Quantum free energy of scalar vibrations on the edge-decorated diamond lattice at T = 1/10

The infinite edge-decorated diamond lattice has sites A to F in each cell (r₁,r₂,r₃). The bonds are A–B, A–F(0,0,−1), B–C, B–D, B–E(−1,0,0), C–F(0,−1,0), D–F, E–F and their translates, where a bare letter means cell 0. Each site has one displacement u, with mass 1 on A, C, D, E and 2 on B, F. Bonds have energy ½κ(u − u′)², with κ = 1 on every bond. With ħ and Boltzmann's constant 1, bound W, the excess of the quantum over the classical free energy per mode.

Bounds are rounded outwards (lower ones down, upper ones up), and the gaps between them come from the printed numbers.

W is the mean of g = T ln(sinh y/y), y = 5√x, over the eigenvalues x = ω² of D, the matrix of force constants with each row divided by the mass of its site. As a sum of T ln(1 + x/ν²) over Matsubara frequencies ν, g(x) has derivatives of alternating sign. The largest absolute row sum of D is 4, so x ≤ 4.

Each of the four sites A, C, D and E has two springs to mass 2, so Dᵢᵢ = 2 and (D²)ᵢᵢ = 2² + 2×1/2 = 5.
Each of the two sites B and F has four springs to mass 1, so Dᵢᵢ = 2 and (D²)ᵢᵢ = 2² + 4×1/2 = 6.

For k = 0, 1, …, the moments mₖ = ⟨xᵏ⟩ begin 1, 2, 16/3, 16, 154/3, 172, 1780/3, 2088. The means of (4 − x)xᵏ begin 2, 8/3, 16/3, 38/3, 100/3, 284/3.

A Gauss, Radau or Lobatto rule replaces the spectrum by a few weighted nodes with the same moments up to order K, fixing none, one or both ends of x's range as nodes. The others are the roots of a polynomial that is orthogonal under the weight which vanishes at those ends. The rule integrates a Hermite interpolant of g, whose remainder has one sign, so rules with a node at 0 give lower bounds and the others upper bounds.
K = 1: Lobatto gives (1/2) g(0) + (1/2) g(4), so W ≥ 0.350.
   Gauss gives g(2), so W ≤ 0.443.
K = 2: Radau gives (1/4) g(0) + (3/4) g(8/3), so W ≥ 0.402.
   Radau gives (3/4) g(4/3) + (1/4) g(4) ≈ 0.250 + 0.175, so W ≤ 0.425.
K = 3: Lobatto gives (1/6) g(0) + (2/3) g(2) + (1/6) g(4) ≈ 0 + 0.2948 + 0.1167, so W ≥ 0.4115.
   Gauss, from the roots of 3x² − 12x + 8, gives 0.5000 g((6 − 2√3)/3) + 0.5000 g((6 + 2√3)/3) ≈ 0.11892 + 0.30019, so W ≤ 0.4192.
K = 4: Radau, from the roots of 8x² − 39x + 40, gives (7/60) g(0) + 0.5206 g((39 − √241)/16) + 0.36276 g((39 + √241)/16) ≈ 0 + 0.1854 + 0.2291, so W ≥ 0.4145.
   Radau, from the roots of 8x² − 25x + 12, gives 0.36276 g((25 − √241)/16) + 0.520576 g((25 + √241)/16) + (7/60) g(4) ≈ 0.06554 + 0.27018 + 0.08172, so W ≤ 0.4175.
K = 5: Lobatto, from the roots of 4x² − 16x + 13, gives (7/78) g(0) + 0.41026 g((4 − √3)/2) + 0.410256 g((4 + √3)/2) + (7/78) g(4) ≈ 0 + 0.12139 + 0.23120 + 0.06286, so W ≥ 0.4154.
   Gauss, from the roots of 2x³ − 12x² + 19x − 6, gives 0.2667 g((4 − √10)/2) + (7/15) g(2) + 0.26667 g((4 + √10)/2) ≈ 0.0365 + 0.2064 + 0.1739, so W ≤ 0.4168.
K = 6: Radau, from the roots of 7x³ − 46x² + 86x − 41, gives (7/123) g(0) + 0.2833 g(0.7303) + 0.42365 g(2.2065) + 0.23615 g(3.6346) ≈ 0 + 0.06026 + 0.20034 + 0.15549, so W ≥ 0.41609.
   Radau, from the roots of 7x³ − 38x² + 54x − 15, gives 0.2361512 g(0.3654187) + 0.423654 g(1.79350) + 0.283284 g(3.26966) + (7/123) g(4) ≈ 0.028832 + 0.173758 + 0.174111 + 0.039862, so W ≤ 0.41657.

Gaps are relative to the last row's midpoint, W ≈ 0.416, and some odd K are skipped.
K | W ≥ | W ≤ | gap/W
6 | 0.41609 | 0.41657 | 0.12%
7 | 0.41626 | 0.41648 | 0.053%
8 | 0.416334 | 0.416431 | 0.023%
10 | 0.416385 | 0.416404 | 0.0046%
12 | 0.4163937 | 0.4163979 | 0.0010%
14 | 0.41639547 | 0.41639643 | 0.00023%
16 | 0.41639589 | 0.41639614 | 6.0×10⁻⁵%
These rules and 16 exact moments took 0.3 s. The Wigner–Kirkwood series begins 5/6 − 50/27 + 5000/567 − 34375/648 ≈ −45.25, with growing terms. Over a range of T, K = 8 gives:
T | W ≥ | W ≤
2/5 | 0.185718 | 0.185719
1/5 | 0.301298 | 0.301301
1/10 | 0.416334 | 0.416431
1/20 | 0.50669 | 0.50735
1/40 | 0.5686 | 0.5701

The derivatives of √x and ln x alternate too, so the K = 16 rules put the zero-point energy per mode at 0.66673 ≤ ⟨ω⟩/2 ≤ 0.66707. For the classical free energy T⟨ln(ω/T)⟩ they give only the upper bound 0.2505, since the lower rule has a node at ω = 0.